Building the Kantorovich potential of four electrons on 8 sites of a body-centred cubic lattice

A finite lattice model has four electrons, at most one per site. With coordinates in units of 1/√3, the sites are A (2,1,0), B (0,3,0), C (3,0,1), D (1,2,1), E (1,4,1), F (2,3,2), G (1,4,3), H (2,5,4). The screened pair energy 200 exp(−r/2)/r is rounded to w = 121, 97, 54, 40, 23, 21, 17, 12, 11 at squared distances r² = 1, 4/3, 8/3, 11/3, 19/3, 20/3, 8, 32/3, 35/3. The mean occupations are ρ = A 0.35, B 0.45, C 0.15, D 0.85, E 0.7, F 0.95, G 0.45, H 0.1. A plan is a mixture of configurations (lists of occupied sites) with these means, and V is the least mean repulsion of any plan. No quantum state with these occupations has less.

The pair energies are
   B   C   D   E   F   G   H
A 54 121 121  40  54  23  12
B     23 121 121  54  40  17
C         54  21  40  17  11
D             97 121  54  23
E                121  97  40
F                    121  54
G                        121

Given any potential u on the sites, call a configuration's repulsion minus its sum of u its net energy. If c is the lowest of the 70 net energies, averaging gives V ≥ c + Σ u_i ρ_i. Start from the Hartree potential Σ_{j≠i} w_ij ρ_j, rounded: u = A 236, B 281, C 160, D 314, E 317, F 297, G 269, H 167. The lowest is ABFG, with c = 346 − 236 − 281 − 297 − 269 = −737, so V ≥ −737 + 1141.75 = 404.75.

If every lowest configuration has at most k electrons in a set S, but ρ(S) > k, raising u on S by δ gains δ(ρ(S) − k), until a fuller configuration ties. Each step scans many sets for an S with a large gain. It lists the configurations that are lowest, then one that ties with them soonest and its present net energy.
1. S = DF has ρ = 1.8 but gets 1 from ABFG. BDFH has 2 there, at 390 − 281 − 314 − 297 − 167 = −669, so δ = 68. Now u = (236, 281, 160, 382, 317, 365, 269, 167), c = −805, V ≥ 459.15.
2. S = EF has ρ = 1.65 but gets 1 from ABFG, BDFH. DEFH has 2 there, at 456 − 382 − 317 − 365 − 167 = −775, so δ = 30. Now u = (236, 281, 160, 382, 347, 395, 269, 167), c = −835, V ≥ 478.65.
3. S = ADEFG has ρ = 3.3 but gets at most 3 from ABFG, BDFH, DEFH. ADEF has 4 there, at 554 − 236 − 382 − 347 − 395 = −806, so δ = 29. Now u = (265, 281, 160, 411, 376, 424, 298, 167), c = −922, V ≥ 487.35.
4. S = BDEFG has ρ = 3.4 but gets 3 from ABFG, ADEF, DEFH. BDFG has 4 there, at 511 − 281 − 411 − 424 − 298 = −903, so δ = 19. Now u = (265, 300, 160, 430, 395, 443, 317, 167), c = −979, V ≥ 494.95.
5. S = BE has ρ = 1.15 but gets 1 from ABFG, ADEF, BDFG, DEFH. ABEF has 2 there, at 444 − 265 − 300 − 395 − 443 = −959, so δ = 20. Now u = (265, 320, 160, 430, 415, 443, 317, 167), c = −999, V ≥ 497.95.
6. S = CEFG has ρ = 2.25 but gets 2 from ABEF, ABFG, ADEF, BDFG, DEFH. CDEF has 3 there, at 454 − 160 − 430 − 415 − 443 = −994, so δ = 5. Now u = (265, 320, 165, 430, 420, 448, 322, 167), c = −1009, V ≥ 499.2.
7. S = ABCDEGH has ρ = 3.05 but gets 3 from ABEF, ABFG, ADEF, BDFG, CDEF, DEFG, DEFH. ADEG has 4 there, at 432 − 265 − 430 − 420 − 322 = −1005, so δ = 4. Now u = (269, 324, 169, 434, 424, 448, 326, 171), c = −1021, V ≥ 499.4.

The lowest configurations can now be mixed into ρ, and such a plan attains the bound:
probability | configuration | repulsion | sum of u
0.3 | BDFG | 121 + 54 + 40 + 121 + 54 + 121 = 511 | 1532
0.15 | ABEF | 54 + 40 + 54 + 121 + 54 + 121 = 444 | 1465
0.15 | ADEF | 121 + 40 + 54 + 97 + 121 + 121 = 554 | 1575
0.15 | CDEF | 54 + 21 + 40 + 97 + 121 + 121 = 454 | 1475
0.1 | DEFG | 97 + 121 + 54 + 121 + 97 + 121 = 611 | 1632
0.1 | DEFH | 97 + 121 + 23 + 121 + 40 + 54 = 456 | 1477
0.05 | ADEG | 121 + 40 + 23 + 97 + 54 + 97 = 432 | 1453
Hence V = 0.3·511 + 0.15·444 + 0.15·554 + 0.15·454 + 0.1·611 + 0.1·456 + 0.05·432 = 499.4, which is 71.41 below the mean field, Σ_{i<j} w_ij ρ_i ρ_j = 570.81. Relative to that 71.41, the gap was 133% initially, 29% after step 2, 6.2% after step 4 and 0.28% after step 6.

Since c doesn't depend on ρ, the same u is a tangent bound for every other density:
charge moved | tangent bound | exact | an optimal plan
0.1 from C to G | 499.4 + 0.1·157 = 515.1 | 515.1 | 0.3 BDFG + 0.2 DEFG + 0.15 ABEF + 0.15 ADEF + 0.1 DEFH + 0.05 ADEG + 0.05 CDEF
0.15 from D to G | 499.4 − 0.15·108 = 483.2 | 483.2 | 0.25 DEFG + 0.15 ABEF + 0.15 ABFG + 0.15 BDFG + 0.15 CDEF + 0.1 DEFH + 0.05 ADEG
0.4 from E to B | 499.4 − 0.4·100 = 459.4 | 475.2 | 0.4 BDFG + 0.15 ABEF + 0.15 BCDF + 0.1 ADEF + 0.1 BDFH + 0.05 ABDF + 0.05 ADEG
0.6 from E to C | 499.4 − 0.6·255 = 346.4 | 405.15 | 0.3 BCDF + 0.25 CDFG + 0.1 ABCF + 0.1 ADFG + 0.1 ADFH + 0.05 ABFG + 0.05 CDEF + 0.05 CDEG